Two electrons in an oblate quantum dot

Two electrons in a trap with frequencies 1, 1 and 2 have the relative Hamiltonian H = p² + ¼[x² + y² + 4z²] + λ/r on ℝ³, in oscillator units, with λ = 20. E₁ ≤ E₂ ≤ … are its singlet levels that are odd in z, with angular momentum 1 about that axis.

Bounds, including ρ, are rounded outwards (lower ones down, upper ones up). Gaps come from the printed numbers.

At λ = 0, the levels 2(i + ½) + (j + 1), with i odd and j = 1, 3, …, begin with 5 at (1, 1), 7 at (1, 3), 9 at (1, 5), 9 at (3, 1), 11 at (1, 7), 11 at (3, 3), 13 at (1, 9), 13 at (3, 5), 13 at (5, 1) and 15 at (1, 11). The tangent 20/r ≥ 30/3.58 − 10r²/3.58³ takes 0.8718 off each squared trap frequency, leaving modes 1.7687 and 0.3581. So E₁ ≥ 11.749 from 8.3799 + 1.5 × 1.7687 + 2 × 0.3581 and E₂ ≥ 12.465 from 8.3799 + 1.5 × 1.7687 + 4 × 0.3581.

Trial functions are rᵏ Y(l, m = 1) exp(−0.35r²), with θ the angle from the z axis and |l| ≤ k ≤ D. H sends rᵏ to [l(l + 1) − k(k + 1)]rᵏ⁻² + λrᵏ⁻¹ + (1.4k + 2.1)rᵏ + (−0.24 + 0.75 cos²θ)rᵏ⁺², and between l = 2, 4 and 6, cos²θ has diagonal 3/7, 37/77, 27/55 and couplings √(8/147) and √(280/4719).

Levels rise with λ, and if Eₙ₊₁ ≥ ρ, a state with mean η < ρ and variance σ² proves Eₙ ≥ η − σ²/(ρ − η). So start from E₁₀ ≥ 15, and raise λ while the Ritz value of E₉ (D = 28) stays under that.
λ | Ritz values just below η | η − σ²/(ρ − η) | from here on
5 | 12.57, 12.82, 14.44, 14.64 | 14.8632 − (1.0×10⁻⁷)/(15 − 14.8632) | E₉ ≥ 14.863
5.5 | 11.20, 12.73, 12.99, 14.58 | 14.7990 − (4.9×10⁻⁷)/(14.863 − 14.7990) | E₈ ≥ 14.798
6 | 11.08, 11.39, 12.88, 13.17 | 14.7228 − (2.5×10⁻⁷)/(14.798 − 14.7228) | E₇ ≥ 14.722
10.5 | 10.92, 12.55, 12.97, 14.23 | 14.6725 − (7.3×10⁻⁸)/(14.722 − 14.6725) | E₆ ≥ 14.672
11.5 | 9.63, 11.26, 12.87, 13.31 | 14.5265 − (5.6×10⁻⁸)/(14.672 − 14.5265) | E₅ ≥ 14.526
15 | 10.78, 12.39, 13.95 | 14.4224 − (5.1×10⁻⁹)/(14.526 − 14.4224) | E₄ ≥ 14.422
16 | 11.09, 12.70 | 14.2558 − (9.6×10⁻⁹)/(14.422 − 14.2558) | E₃ ≥ 14.255

At λ = 20, take ρ = 14.255. On the lowest two Ritz vectors, each negative eigenvalue μ of H − ρ against (H − ρ)² gives one of Lehmann's lower bounds ρ + 1/μ, from E₂ down. E₁'s gap is relative to its Coulomb shift 7.29.
D | functions | E₂ | E₁ | σ² for E₁ | gap | time
4 | 4 | [11.59, 16.74] | ≤ 13.117 | 2.4 | – | 5 ms
6 | 9 | [12.27, 14.93] | ≤ 12.510 | 0.90 | – | 7 ms
8 | 16 | [12.32, 14.24] | [−43.97, 12.34] | 0.28 | 772% | 10 ms
12 | 36 | [13.50, 13.92] | [12.2837, 12.2899] | 0.0091 | 0.085% | 20 ms
16 | 64 | [13.8901, 13.8998] | [12.289058, 12.289111] | 0.00010 | 0.00073% | 30 ms
24 | 144 | [13.89954972, 13.89955039] | [12.289104771, 12.289104774] | 2.9×10⁻⁹ | 4.1×10⁻⁸% | 80 ms
For E₁ alone, ρ = 12.465 would have served too. E₁'s trial state has weights 0.5124, 0.3639, 0.1033, 0.0179, 0.0023, 0.0002 in l = 2, 4, 6, 8, 10, 12, and under 0.0001 in each other l.